Two spinless fermions on a ring with a well

Two spinless fermions (ħ = m = 1) move in the continuum on a ring of circumference 8, with −4 ≤ x ≤ 4, in the potential v(x) = −0.5χ[−0.5, 0.5], where χ is 1 on its interval and 0 elsewhere. They have the Rydberg-dressed repulsion w(r) = 1/[1 + (r/2)⁶] along the chord r = (8/π)|sin(πΔx/8)|. E is the lowest level without flux. What does a flux Φ of half a quantum do?

Bounds, including those on w and one-particle levels, are rounded outwards (lower ones down, upper ones up). Tabulated gaps come from the printed numbers.

The lowest one-particle levels are:
Φ | orbital | free wavenumber | energy to first order in v | certified at least
0 | 1 | 0 | 0 − 0.063 | −0.106
0 | 2, 3 | ±(1/4)π | 0.308 − 0.063 ± 0.056 | 0.205, 0.301
0 | 4, 5 | ±(1/2)π | 1.234 − 0.063 ± 0.040 | 1.142, 1.209
½ | 1, 2 | ±(1/8)π | 0.077 − 0.062 ± 0.061 | −0.081, 0.075
½ | 3, 4 | ±(3/8)π | 0.694 − 0.063 ± 0.049 | 0.595, 0.679
Dropping w gives E ≥ −0.106 + 0.205 = 0.099, and w ≥ w(8/π) ≥ 0.190 raises that to 0.289.

A preliminary trial state gives E ≤ 0.45. Bazley's inequality w ≥ P[P(w + c)⁻¹P]⁻¹P − c holds for any projection P and shift c > 0. If P keeps the orbital products with energy under the cutoff 0.45 + c, all others stay at or above 0.45, and a finite matrix gives the bound. For the orbitals (1,2) alone, ⟨w⟩ ≈ 0.546 − 0.165 ≈ 0.381 would become 1/2.864 − 0.05 ≈ 0.299 at c = 0.05. The cutoff 0.5 keeps (1,2) and (1,3), where 1/(w + 0.05) ≈ [[2.864, 0], [0, 2.525]]. From unrounded entries and orbital energies, H becomes [[0.3997, 0], [0, 0.5425]], which gives 0.399. The final trial state's main configurations in the first eight orbitals have these uncertified weights.
orbitals | energy | in that matrix's lowest state | in the final trial state
(1,2) | −0.106 + 0.205 = 0.099 | 1.0000 | 0.9783
(2,4) | 0.205 + 1.142 = 1.347 | left out | 0.0095
(3,5) | 0.301 + 1.209 = 1.510 | left out | 0.0078
(1,4) | −0.106 + 1.142 = 1.036 | left out | 0.0043
all others | – | under 0.0005 | 0.0001

Rayleigh–Ritz gives upper bounds, and gaps are relative to w's effect, 0.349.
c | cutoff | states | lower | upper | gap | time
0.05 | 0.5 | 2 | 0.399 | 0.483 | 24% | 20 ms
0.7 | 1.15 | 5 | 0.441 | 0.477 | 10% | 20 ms
3 | 3.45 | 16 | 0.44793 | 0.44823 | 0.086% | 20 ms
10 | 10.45 | 50 | 0.4480201 | 0.4480279 | 0.0022% | 20 ms
So 0.4480201 ≤ E ≤ 0.4480279. Even without w, the enclosures of the orbital energies would leave a gap of 6.5×10⁻⁶. The trial state has ⟨w⟩ ≈ 0.320 and largest natural occupations 0.992, 0.992, 0.008, 0.008.

The same method encloses the other state.
state | bound without w | main orbitals and weight | lower | upper | minus E
lowest level at Φ = ½ | −0.006 | (1,2), 97% | 0.3569043 | 0.3569110 | [−0.0911236, −0.0911091]
The flux lowers the ground state by between 0.0911091 and 0.0911236.

Other repulsions give:
w | ground state at Φ = 0 | at Φ = ½ | shift
0.1/[1 + (r/2)⁶] | [0.13832, 0.13834] | [0.03506, 0.03508] | [−0.10328, −0.10324]
0.25/[1 + (r/2)⁶] | [0.19347, 0.19349] | [0.09296, 0.09298] | [−0.10053, −0.10049]
0.5/[1 + (r/2)⁶] | [0.28188, 0.28190] | [0.18520, 0.18522] | [−0.09670, −0.09666]
1.5/[1 + (r/2)⁶] | [0.60341, 0.60343] | [0.51602, 0.51604] | [−0.08741, −0.08737]